When does the finite-range well (1 − r)²/√r first bind in four dimensions, ℓ = 0? Pointwise and averaged bounds

Take H = −∇² − g v(r) (ħ = 1, mass ½) in the continuum in four dimensions, with v(r) = (1 − r)²/√r for r < 1 and v = 0 beyond. Bound states with ℓ = 0 appear at g = g₁, g₂, …. Write the radial function at zero energy as f, and bound g₁ by iterating from f₀ = 1 − r²/2. Compare the start 1 − r⁴/3, and the case of ℓ = 1.

Bounds are rounded outwards (lower ones down, upper ones up), and Temple's parameter ρ is rounded down. Errors and gaps come from the printed numbers.

Let h = Gf be the bounded solution of −h″ − 3h′/r = v f on r ≤ 1 with h′(1) = −2h(1), which joins on to the radial function 1/r² outside. G has a positive kernel and eigenvalues 1/gⱼ, so g₁ lies between the extremes of f/Gf for any positive f (Collatz–Wielandt). Put fₙ₊₁ = Gfₙ.

v f₀ = 1/√r − 2√r + r^(3/2)/2 + r^(5/2) − r^(7/2)/2
f₁ = 244/3465 − 4r^(3/2)/21 + 8r^(5/2)/45 − 2r^(7/2)/77 − 4r^(9/2)/117 + 2r^(11/2)/165
f₀/f₁ has its minimum 1/(244/3465) = 3465/244 ≈ 14.201 at r = 0, and has its maximum (1/2)/(436/45045) = 45045/872 ≈ 51.657 at r = 1.
v f₁ = 244/(3465√r) − 488√r/3465 − 4r/21 + 244r^(3/2)/3465 + 176r²/315 − 1982r³/3465 + 2936r⁴/15015 + 2456r⁵/45045 − 376r⁶/6435 + 2r⁷/165
f₂ = 32831/9459450 − 976r^(3/2)/72765 + 1952r^(5/2)/155925 + 4r³/315 − 976r^(7/2)/266805 − 22r⁴/945 + 1982r⁵/121275 − 367r⁶/90090 − 2456r⁷/2837835 + 47r⁸/64350 − 2r⁹/16335
f₁/f₂ has its minimum (244/3465)/(32831/9459450) = 666120/32831 ≈ 20.289 at r = 0, and has its maximum (436/45045)/(108697/312161850) = 3021480/108697 ≈ 27.797 at r = 1. Then f₃ and f₄ are found in the same way, but not written out.

G is symmetric, so aᵢ₊ⱼ = ∫₀¹ r³ v fᵢ fⱼ dr depends only on i + j, and each aₖ/aₖ₊₁ is a Rayleigh quotient above g₁.
a₀ = 2/7 − 4/9 + 4/13 − 1/10 − 1/17 + 1/38 = 21764/1322685 ≈ 0.01645441
a₁ = 95189/156080925 ≈ 0.0006098695, a₀/a₁ ≈ 26.98021
a₂ ≈ 0.000024463873, a₁/a₂ ≈ 24.92939
a₃ ≈ 1.0013661×10⁻⁶, a₂/a₃ ≈ 24.43050
a₄ ≈ 4.1223632×10⁻⁸, a₃/a₄ ≈ 24.29107

Temple's inequality needs a number ρ ≤ g₂. Here Tr G = ∫₀¹ r v dr/2 = 8/105 ≈ 0.076190, so g₁ ≤ a₁/a₂ ≤ 24.93 gives g₂ ≥ 1/(8/105 − 1/24.93) ≥ 27.7. Likewise Tr G² = 4/2079 ≈ 0.0019240 gives g₂ ≥ 56.3. With ρ = 56.3, g₁ ≥ (ρaₖ₊₁ − aₖ)/(ρaₖ₊₂ − aₖ₊₁) if the numerator is positive, and k = 0 gives about 0.0178812/0.000767447. The row for fₙ gives the extremes of fₙ₋₁/fₙ, and then Temple's lower and Rayleigh's upper bound from the unrounded moments up to a₂ₙ, each pair with its relative gap.

iterate | least ratio | greatest | gap/g₁ | Temple | Rayleigh | gap/g₁
f₁ | 14.2 | 51.7 | 155% | 23.29 | 24.93 | 6.8%
f₂ | 20.2 | 27.8 | 31% | 24.185 | 24.292 | 0.44%
f₃ | 22.8 | 25.10 | 9.5% | 24.2281 | 24.2376 | 0.039%
f₄ | 23.75 | 24.48 | 3.0% | 24.23170 | 24.23259 | 0.0037%

A validated node count gives 24.232066 < g₁ < 24.232067, and g₂ ≈ 78.72. Measured from the middle of that interval, the last step divided the least ratio's error by 3.0 and Rayleigh's by 11. Knowing g₂ ≥ 78.7 would raise Temple's bound at f₂ to 24.2288, and cut its error from 0.19% to 0.013%.

Starting instead from f₀ = 1 − r⁴/3:
v f₀ = 1/√r − 2√r + r^(3/2) − r^(7/2)/3 + 2r^(9/2)/3 − r^(11/2)/3
f₁ = 3376/45045 − 4r^(3/2)/21 + 8r^(5/2)/45 − 4r^(7/2)/77 + 4r^(11/2)/495 − 8r^(13/2)/663 + 4r^(15/2)/855
f₀/f₁ has its minimum 1/(3376/45045) = 45045/3376 ≈ 13.343 at r = 0, and has its maximum (2/3)/(12304/1119195) = 373065/6152 ≈ 60.641 at r = 1.
v f₁ = 3376/(45045√r) − 6752√r/45045 − 4r/21 + 3376r^(3/2)/45045 + 176r²/315 − 296r³/495 + 976r⁴/3465 − 152r⁵/3465 − 3088r⁶/109395 + 1704r⁷/46189 − 4048r⁸/188955 + 4r⁹/855
f₂ = 443477/117515475 − 13504r^(3/2)/945945 + 27008r^(5/2)/2027025 + 4r³/315 − 13504r^(7/2)/3468465 − 22r⁴/945 + 296r⁵/17325 − 61r⁶/10395 + 152r⁷/218295 + 193r⁸/546975 − 568r⁹/1524237 + 506r¹⁰/2834325 − 4r¹¹/122265
f₁/f₂ has its minimum (3376/45045)/(443477/117515475) = 114497040/5765201 ≈ 19.860 at r = 0, and has its maximum (12304/1119195)/(6485599/16804712925) = 184744560/6485599 ≈ 28.485 at r = 1.
a₀ = 2/7 − 4/9 + 2/11 − 4/45 + 8/51 − 4/57 + 2/207 − 4/225 + 2/243 ≈ 0.02100095
a₁ ≈ 0.0007476955, a₀/a₁ ≈ 28.08757
a₂ ≈ 0.00002970872, a₁/a₂ ≈ 25.16754
So a₁/a₂ gives g₁ ≤ 25.17, an error of 3.9% instead of 2.9%, and f₁/f₂ lies between 19.8 and 28.5, a gap of 36% instead of 31%.

For ℓ = 1, the radial function is r f, −h″ − 5h′/r = v f with h′(1) = −4h(1), and aᵢ₊ⱼ = ∫₀¹ r⁵ v fᵢ fⱼ dr. From f₀ = 1 − 2r²/3:
v f₀ = 1/√r − 2√r + r^(3/2)/3 + 4r^(5/2)/3 − 2r^(7/2)/3
f₁ = 356/10395 − 4r^(3/2)/33 + 8r^(5/2)/65 − 4r^(7/2)/315 − 16r^(9/2)/459 + 8r^(11/2)/627
f₀/f₁ has its minimum 1/(356/10395) = 10395/356 ≈ 29.199 at r = 0, and has its maximum (1/3)/(2732/2078505) = 692835/2732 ≈ 253.60 at r = 1. Then f₂ is found in the same way, but not written out.
a₀ = 2/11 − 4/13 − 2/45 + 16/51 − 16/171 − 16/189 + 8/207 ≈ 0.00383092675
a₁ = 42374/1028859975 ≈ 0.00004118539, a₀/a₁ = 317289720/3411107 ≈ 93.01664
a₂ ≈ 5.26826559×10⁻⁷, a₁/a₂ ≈ 78.17638
a₃ ≈ 7.17754557×10⁻⁹, a₂/a₃ ≈ 73.39926
a₄ ≈ 1.00326183×10⁻¹⁰, a₃/a₄ ≈ 71.54210
Tr G³ ≈ 3.2728×10⁻⁶ and g₁ ≤ a₁/a₂ ≤ 78.18 allow ρ = 94.6. Temple's quotient at f₂ is about (1.52169×10⁻⁷)/(2.31331×10⁻⁹), so the moments give 65.7 ≤ g₁ ≤ 71.6, while f₁/f₂ lies between 46.4 and 99.7. These gaps are 8.4% and 76% of the node count's g₁ ≈ 70.12.